⁴⁷Ca in the s1/2–d3/2–f7/2 shell model with a surface delta force, spin 1/2

⁴⁷Ca is modelled as six protons and 13 neutrons outside an inert ²⁸Si core, in the finite basis of the orbits 1s1/2, 0d3/2 and 0f7/2 at ε = 0, 1.3 and 3.6 MeV. They interact only through the surface delta force −4πA δ(Ω₁₂), with all radial integrals set to 1 and A = 0.3 MeV for pairs of isospin 0 and 0.5 MeV for isospin 1. Bound E, the lowest of the 215 levels with spin I = 1/2 and either parity.

Bounds are rounded outwards (lower ones down, upper ones up). Gaps come from the printed numbers.

Some diagonal elements of the interaction V, in MeV:
d3/2–d3/2, J = 0…3: −1.00, −0.36, −0.20, −0.36
d3/2–f7/2, J = 2…5: −1.03, −0.34, −0.23, −0.44 (T = 0) and 0, −0.19, 0, −0.61 (T = 1)
f7/2–f7/2, J = 0…7: −2.00, −0.63, −0.48, −0.30, −0.23, −0.28, −0.12, −0.49
Between J = 0 pairs in s1/2, d3/2, f7/2, V ≈ [−0.50, −0.71, −1.00; −0.71, −1.00, −1.41; −1.00, −1.41, −2.00].

Average over all determinants of protons (s1/2)² (d3/2)⁴, neutrons (s1/2)² (d3/2)⁴ (f7/2)⁷. Pair counts times means of the unrounded V, isospin 0 then 1, are 3·(−0.300) + 3·(−0.500) for s1/2–s1/2, 8·(−0.450) + 24·(−0.250) for s1/2–d3/2, 7·(−0.450) + 21·(−0.250) for s1/2–f7/2, 10·(−0.360) + 18·(−0.333) for d3/2–d3/2, 14·(−0.450) + 42·(−0.250) for d3/2–f7/2 and 21·(−0.286) for f7/2–f7/2. With Σε = 35.6, this centroid, taken without regard to spin, is −17.20.

H is the sum over 171 pairs of V + (ε₁ + ε₂)/18, whose lowest eigenvalues, with their (J, T), are at least −3.238 (0⁺, 1), −1.160 (1⁺, 0), −0.867 (2⁺, 1) and −0.757 (2⁻, 0). So E ≥ 171·(−3.238) ≥ −553.70. By Sasaki's bound one pair state holds at most (19 − 1)/2 = 9 pairs, so filling the multiplets gives E ≥ 27·(−3.238) + 27·(−1.160) + 117·(−0.867) ≥ −220.19.

Minimizing ⟨H⟩ over two-body density matrices that obey necessary conditions gives a lower bound. Coupled to good angular momentum, the matrix has 47 entries, with ⟨I²⟩ = 3/4 and ⟨T²⟩ ≥ 63/4. D, Q and G require ⟨O†O⟩ ≥ 0 for O = aa, a†a† and a†a, and T1 and T2 require ⟨O†O + OO†⟩ ≥ 0 for a†a†a† and a†a†a, in blocks labelled by the rank, parity and isospin of O. Where a row's optimum clearly violates a block not yet imposed, one is named. The last row gives up isospin averaging, to fix exactly Z = 6 valence protons.
conditions | blocks, largest size | E ≥ | gap | violated eigenvalue | time
D | 18, 4 | −352.11 | 9615% | G(1⁺, 0): −25 | 30 ms
DQ | 36, 4 | −72.02 | 1613% | G(1⁺, 0): −2.2 | 40 ms
DG | 42, 5 | −24.96 | 268% | Q(1⁺, 0): −0.38 | 50 ms
DQG | 60, 5 | −22.01 | 184% | T2(9/2⁻, 1/2): −0.15 | 60 ms
+T1 | 93, 13 | −21.84 | 179% | T2(9/2⁻, 1/2): −0.11 | 0.1 s
+T2 | 132, 38 | −20.27 | 134% | – | 0.6 s
+sharp Z | 144, 76 | −18.04 | 71% | – | 12 s
From above, diagonalization in the better parity sector (2,021 states, 2 s) gives −15.57. So −18.04 ≤ E ≤ −15.57 MeV, with the lower bound from the +sharp Z row, whose own certificate isn't printed. Gaps to that upper bound are shares of 3.50 MeV, the depth of V's lowest eigenvalue.

In the trial state, the DQG certificate's squares make up its gap of 6.44 MeV (G 75%, Q 25%, D under 1%). Of its 24 G blocks, these matter most. Listed, from unrounded values, are the lowest eigenvalue at the DQ optimum, the MeV lost if the block is dropped, its squares' value in the trial state, and the main transitions in its leading square.
block | eigenvalue | loss | value | transitions
(3⁺, 0) | −1.72 | 4.6 | 0.28 | 100% f7/2→f7/2
(5⁺, 0) | −0.64 | 3.2 | 0.49 | 100% f7/2→f7/2
(1⁺, 0) | −2.18 | 1.4 | 1.32 | 35% d3/2→s1/2, 31% d3/2→d3/2, 14% s1/2→s1/2
(2⁻, 0) | −1.72 | 1.3 | 0.14 | 90% f7/2→d3/2, 10% d3/2→f7/2
(7⁺, 0) | −0.65 | 0.74 | 0.37 | 100% f7/2→f7/2
(3⁻, 0) | −1.27 | 0.60 | 0.75 | 44% f7/2→s1/2, 41% f7/2→d3/2, 8% s1/2→f7/2
(4⁻, 0) | −1.22 | 0.31 | 0.45 | 48% f7/2→s1/2, 47% f7/2→d3/2
(5⁻, 0) | −1.06 | 0.16 | 0.08 | 85% f7/2→d3/2, 15% d3/2→f7/2

The orbits' occupations (uncertified), and the number of pairs in the fullest J = 0 isotriplet:
optimum | s1/2 | d3/2 | f7/2 | pairs
DQ | 2.75 | 4.52 | 11.72 | 21.83
DQG | 3.77 | 7.23 | 8.00 | 3.29
+T1 | 3.69 | 6.94 | 8.37 | 3.39
+T2 | 3.84 | 7.35 | 7.81 | 3.22
diagonalization | 3.46 | 7.13 | 8.41 | 2.57

The lowest level of each of these spins, with the same H, has these two lower bounds and upper bound:
I | DQG | +T2, proton number fixed exactly | E ≤
1/2 | −22.01 | −18.04 | −15.57
3/2 | −21.99 | −18.38 | −16.47
5/2 | −21.94 | −18.58 | −15.63
7/2 | −21.84 | −18.64 | −18.44
9/2 | −21.70 | −18.48 | −15.66
11/2 | −21.51 | −18.15 | −15.72
13/2 | −21.29 | −17.71 | −15.57
These figures can't order I = 5/2 or 9/2 against I = 7/2. Above the I = 7/2 level, I = 3/2 lies at 0.06 to 2.17, I = 11/2 lies at 0.29 to 2.92 and I = 1/2 lies at 0.40 to 3.07 MeV, and I = 13/2 lies above it too.